Handy–Bessis bounds for a superconducting island with Josephson energy 8 cos φ + 3 cos 3φ

A superconducting island has H = 4n² + V in units of its charging energy e²/2C, with V = 8 cos φ + 3 cos 3φ. The phase φ has period 2π, and n = −i d/dφ counts Cooper pairs, with no cut-off. V has a local minimum of −11.0 at φ = π; local minima of −0.111 at φ ≈ ±1.40; local maxima of 0.111 at φ ≈ ±1.74; a local maximum of 11.0 at φ = 0. Bound the lowest level, E₀.

Bounds, including derived ones, are rounded outwards (lower ones down, upper ones up). Widths come from the printed numbers.

The lowest state has no node, so cₜ = ∫ψ cos tφ dφ are the moments of a positive measure. For a test function h, (H − E)h = R with
  R = −4h″ + (8 cos φ + 3 cos 3φ − E)h.
At E = E₀, ∫Rψ dφ = 0. Taking h = cos tφ gives
  1.5cₜ₊₃ + 4cₜ₊₁ + [4t² − E]cₜ + 4cₜ₋₁ + 1.5cₜ₋₃ = 0
With c₀ = 1, in terms of E, c₁ and c₂,
  c₃ = (E − 8c₁)/3
  c₄ = (−8 − 8c₁ + 2Ec₁ − 11c₂)/3
  c₅ = (−8E + 31c₁ − 96c₂ + 6Ec₂)/9
  c₆ = (55 − 72E + 2E² + 640c₁ − 32Ec₁ + 64c₂)/9
  c₇ = (3072 − 8E + 2989c₁ − 816Ec₁ + 12E²c₁ + 4992c₂ − 114Ec₂)/27

Their Toeplitz matrix must be positive. Where that fails, some h has R > 0, which the integral above forbids at E₀. At E = −6,
  h = 9 − 6 cos φ + 2 cos 2φ − cos 3φ
  h″ = 6 cos φ − 8 cos 2φ + 9 cos 3φ
  R = 28.5 + 23 cos φ + 7 cos 2φ − 7 cos 3φ − 13 cos 4φ + 3 cos 5φ − 1.5 cos 6φ
R is positive, with minimum 2.0 at φ = π. As h > 0 too, the local energy E + R/h exceeds E, and E₀ > −6 (Barta).
At E = −4.83,
  h = 140 − 150 cos φ + 44 cos 2φ − 15 cos 3φ + 4 cos 4φ − cos 5φ
  h″ = 150 cos φ − 176 cos 2φ + 135 cos 3φ − 64 cos 4φ + 25 cos 5φ
  R = 53.7 + 43.5 cos φ + 30.02 cos 2φ − 0.45 cos 3φ − 13.68 cos 4φ − 22.83 cos 5φ − 26.5 cos 6φ + 6 cos 7φ − 1.5 cos 8φ
R is positive, with minimum 1.8 at φ ≈ ±2.19. Also h > 0, so E₀ > −4.83.
At E = −2.5,
  h = −6 + 10 cos φ − 4 cos 2φ + cos 3φ
  h″ = −10 cos φ + 16 cos 2φ − 9 cos 3φ
  R = 26.5 − 5 cos φ − 15 cos 2φ + 4.5 cos 3φ + 19 cos 4φ − 6 cos 5φ + 1.5 cos 6φ
R is positive, with minimum 4.7 at φ ≈ ±2.51. Here h changes sign at φ ≈ ±1.05. Kept only where h < 0, so that hR < 0, the test function is a trial state of energy below E, so E₀ < −2.5.
At E = −4.54,
  h = −127 + 150 cos φ − 43 cos 2φ + 14 cos 3φ − 4 cos 4φ + cos 5φ
  h″ = −150 cos φ + 172 cos 2φ − 126 cos 3φ + 64 cos 4φ − 25 cos 5φ
  R = 44.42 + 22.5 cos φ − 0.72 cos 2φ − 1.44 cos 3φ + 10.84 cos 4φ + 24.04 cos 5φ + 25 cos 6φ − 6 cos 7φ + 1.5 cos 8φ
R is positive, with minimum 6.7 at φ ≈ ±2.69. Here h < 0, so the local energy E + R/h is below E, and E₀ < −4.54.
The table has the best bounds found as more moments are used, each with an exactly checked h. Diagonalization guides the search for E. The interval's width is relative to the first excitation energy, E₁ − E₀ ≈ 8.12.

moments up to | largest parity block | E₀ | width | seconds
harmonic 4 | 3 | [−9.2, 0.8] | 1.2 | 0.03
harmonic 6 | 4 | [−5.8, −3.1] | 0.33 | 0.02
harmonic 8 | 5 | [−4.79, −4.58] | 0.026 | 0.03
harmonic 10 | 6 | [−4.6898, −4.6797] | 0.0012 | 0.05
harmonic 12 | 7 | [−4.68496, −4.68456] | 4.9×10⁻⁵ | 0.05
harmonic 14 | 8 | [−4.6847659, −4.6847566] | 1.1×10⁻⁶ | 0.07
harmonic 16 | 9 | [−4.68476135, −4.68476116] | 2.3×10⁻⁸ | 0.07

Perturbation theory about the free island multiplies its lowest state by 1 + h₁ + h₂ + …, with
  h₁ = (−24 cos φ − cos 3φ)/12
  h₂ = (816 cos 2φ + 60 cos 4φ + cos 6φ)/1152
Its energy term vanishes at orders 3 and 5. Its partial sums, of the terms as rounded, compare with the best bounds on E₀ as follows.

order | energy term | sum | (sum − nearer bound)/(E₁ − E₀)
0 and 1 | 0 | 0 | 0.58
2 | −65/8 ≈ −8.13 | −8.13 | −0.42
4 | ≈ 12.18 | 4.05 | 1.1
6 | ≈ −41.27 | −37.22 | −4.0

Let E* be the lowest level for V = 8 cos φ + 1.5 cos 3φ. With test functions h,
  R = −4h″ + (8 cos φ + 1.5 cos 3φ − E)h
  0.75cₜ₊₃ + 4cₜ₊₁ + [4t² − E]cₜ + 4cₜ₋₁ + 0.75cₜ₋₃ = 0
  c₃ = (2E − 16c₁)/3
  c₄ = (−16 − 16c₁ + 4Ec₁ − 19c₂)/3
  c₅ = (−32E + 199c₁ − 192c₂ + 12Ec₂)/9
At E = −4.5,
  h = 318 − 340 cos φ + 84 cos 2φ − 20 cos 3φ + 5 cos 4φ − cos 5φ
  h″ = 340 cos φ − 336 cos 2φ + 180 cos 3φ − 80 cos 4φ + 25 cos 5φ
  R = 56 + 56.75 cos φ + 26.25 cos 2φ + 23 cos 3φ + 3.5 cos 4φ − 21.5 cos 5φ − 19 cos 6φ + 3.75 cos 7φ − 0.75 cos 8φ
R is positive, with minimum 3.5 at φ ≈ ±1.21. Also h > 0, so E* > −4.5.
At E = −4.4,
  h = −310 + 346 cos φ − 85 cos 2φ + 20 cos 3φ − 5 cos 4φ + cos 5φ
  h″ = −346 cos φ + 340 cos 2φ − 180 cos 3φ + 80 cos 4φ − 25 cos 5φ
  R = 35 + 18.9 cos φ − 9.75 cos 2φ − 17 cos 3φ + 1.5 cos 4φ + 20.65 cos 5φ + 19 cos 6φ − 3.75 cos 7φ + 0.75 cos 8φ
R is positive, with minimum 3.1 at φ ≈ ±1.81. Here h < 0, so the local energy E + R/h is below E, and E* < −4.4.
Moments up to harmonic 16 put E* in [−4.44654886, −4.44654884], and E* − E₀ in [0.23821230, 0.23821251].